Which solvable potential comes closest to an algebraic well?

In the continuum in three dimensions, H = −∇² + V(r) (ħ = 1, mass ½), with V(r) = −15/(1 + r⁴). With n radial nodes, bound the levels (n = 0, ℓ = 0), (n = 0, ℓ = 1) and (n = 1, ℓ = 0) by pointwise comparison with solvable potentials. Errors, in brackets, are relative to the binding energy.

Bounds are rounded outwards (lower ones down, upper ones up). Errors and the gap come from the printed numbers.

Let U be V plus the centrifugal term. If U − W ≥ c everywhere, min–max puts each level above c plus W's level, and U − W ≤ c puts it below. Each c is proved in interval arithmetic, for rounded parameters. Only some of the forms tried are listed. On each side the last is the best, leaving aside any that barely improves on a simpler one. Errors are measured from the middle of the node count's interval.

For n = 0, ℓ = 0, U = −15/(1 + r⁴), and a validated node count gives −7.516 < E < −7.515.
- The Coulomb form, W = s(s − 1)/r² − b/r, has the level −b²/(2n + 2s)². With s = 1 and b = 3.41: W = −3.41/r and U − W ≥ −7.6, tightest at r ≈ 0.59. Adding −(3.41/2)² ≈ −2.907 gives E ≥ −10.51 (40%).
- The Pöschl–Teller form, W = α²s(s − 1)/sinh²(αr) − α²b(b + 1) sech²(αr), has the level −α²(b − s − 2n)² if b > s + 2n. With α = 0.91, s = 1 and b = 4.15: W = −17.69856725 sech²(0.91r) and U − W ≥ −0.023, tightest at r ≈ 0.66 and 4.6. Adding −(0.91·3.15)² ≈ −8.217 gives E ≥ −8.24 (9.6%).
- From below, the search found no gain from moving s away from 1 in the Coulomb form.
- The oscillator form, W = s(s − 1)/r² + b²r², has the level b(4n + 2s + 1). With s = 1 and b = 2.74: W = 7.5076r² and U − W ≤ −15, tightest at r ≈ 0 and 1.0. Adding 2.74·3 ≈ 8.220 gives E ≤ −6.78 (9.8%).
- Pseudoharmonic, with s = 1.04 and b = 2.94: W = 0.0416/r² + 8.6436r² and U − W ≤ −16.104, tightest at r ≈ 0.29 and 0.92. Adding 2.94·3.08 ≈ 9.055 gives E ≤ −7.04 (6.3%).
The gap is 16%. This is how far the two best curves lie from U:
r | 0.19 | 0.39 | 0.66 | 1 | 1.5
probability inside r | 2% | 15% | 49% | 84% | 98%
Pöschl–Teller, below | 2.22 | 1.01 | 0.001 | 1.02 | 1.62
pseudoharmonic, above | 0.34 | 0.15 | 0.36 | 0.08 | 5.84

For n = 0, ℓ = 1, U = −15/(1 + r⁴) + 2/r², and a validated node count gives −2.467 < E < −2.466.
- Pöschl–Teller, with α = 1.1, s = 2 and b = 3.58: W = 2.42/sinh²(1.1r) − 19.839644 sech²(1.1r) and U − W ≥ −0.008, tightest at r ≈ 0.81 and ∞. Adding −(1.1·1.58)² ≈ −3.021 gives E ≥ −3.03 (23%).
- The Morse form, W = α²b²(e^(−2α(r − s)) − 2e^(−α(r − s))), has the level −α²(b − n − ½)² if b > n + ½, on the whole line, which only lowers it. With α = 2.5, s = 0.644 and b = 1.16: W = 8.41[e^(−5(r − 0.644)) − 2e^(−2.5(r − 0.644))] and U − W ≥ −0.058, tightest at r ≈ 0.90. Adding −(2.5·0.66)² ≈ −2.723 gives E ≥ −2.79 (13%).
- Oscillator, with s = 2 and b = 2.73: W = 2/r² + 7.4529r² and U − W ≤ −14.952, tightest at r ≈ 0 and 1.0. Adding 2.73·5 ≈ 13.650 gives E ≤ −1.30 (47%).
- Kratzer, with s = 3.47 and b = 26.4: W = 8.5709/r² − 26.4/r and U − W ≤ 12.56, tightest at r ≈ 0.55 and 1.2. Adding −(26.4/6.94)² ≈ −14.471 gives E ≤ −1.91 (23%).
- Pöschl–Teller, with α = 1.1, s = 2.3 and b = 4.02: W = 3.6179/sinh²(1.1r) − 24.418284 sech²(1.1r) and U − W ≤ 1.394, tightest at r ≈ 0.54 and 1.2. Adding −(1.1·1.72)² ≈ −3.580 gives E ≤ −2.18 (12%).

For n = 1, ℓ = 0, U = −15/(1 + r⁴), and a validated node count gives −0.2272 < E < −0.2271.
- Pöschl–Teller, with α = 1.1, s = 1 and b = 3.71: W = −21.143661 sech²(1.1r) and U − W ≥ −0.0699, tightest at r ≈ 0.84 and 3.1. Adding −(1.1·0.71)² ≈ −0.6100 gives E ≥ −0.680 (199%).
- The search found no useful upper bound of this kind.

By these comparisons, the step from (n = 0, ℓ = 0) up to (n = 0, ℓ = 1) is between 4.2 and 6.1.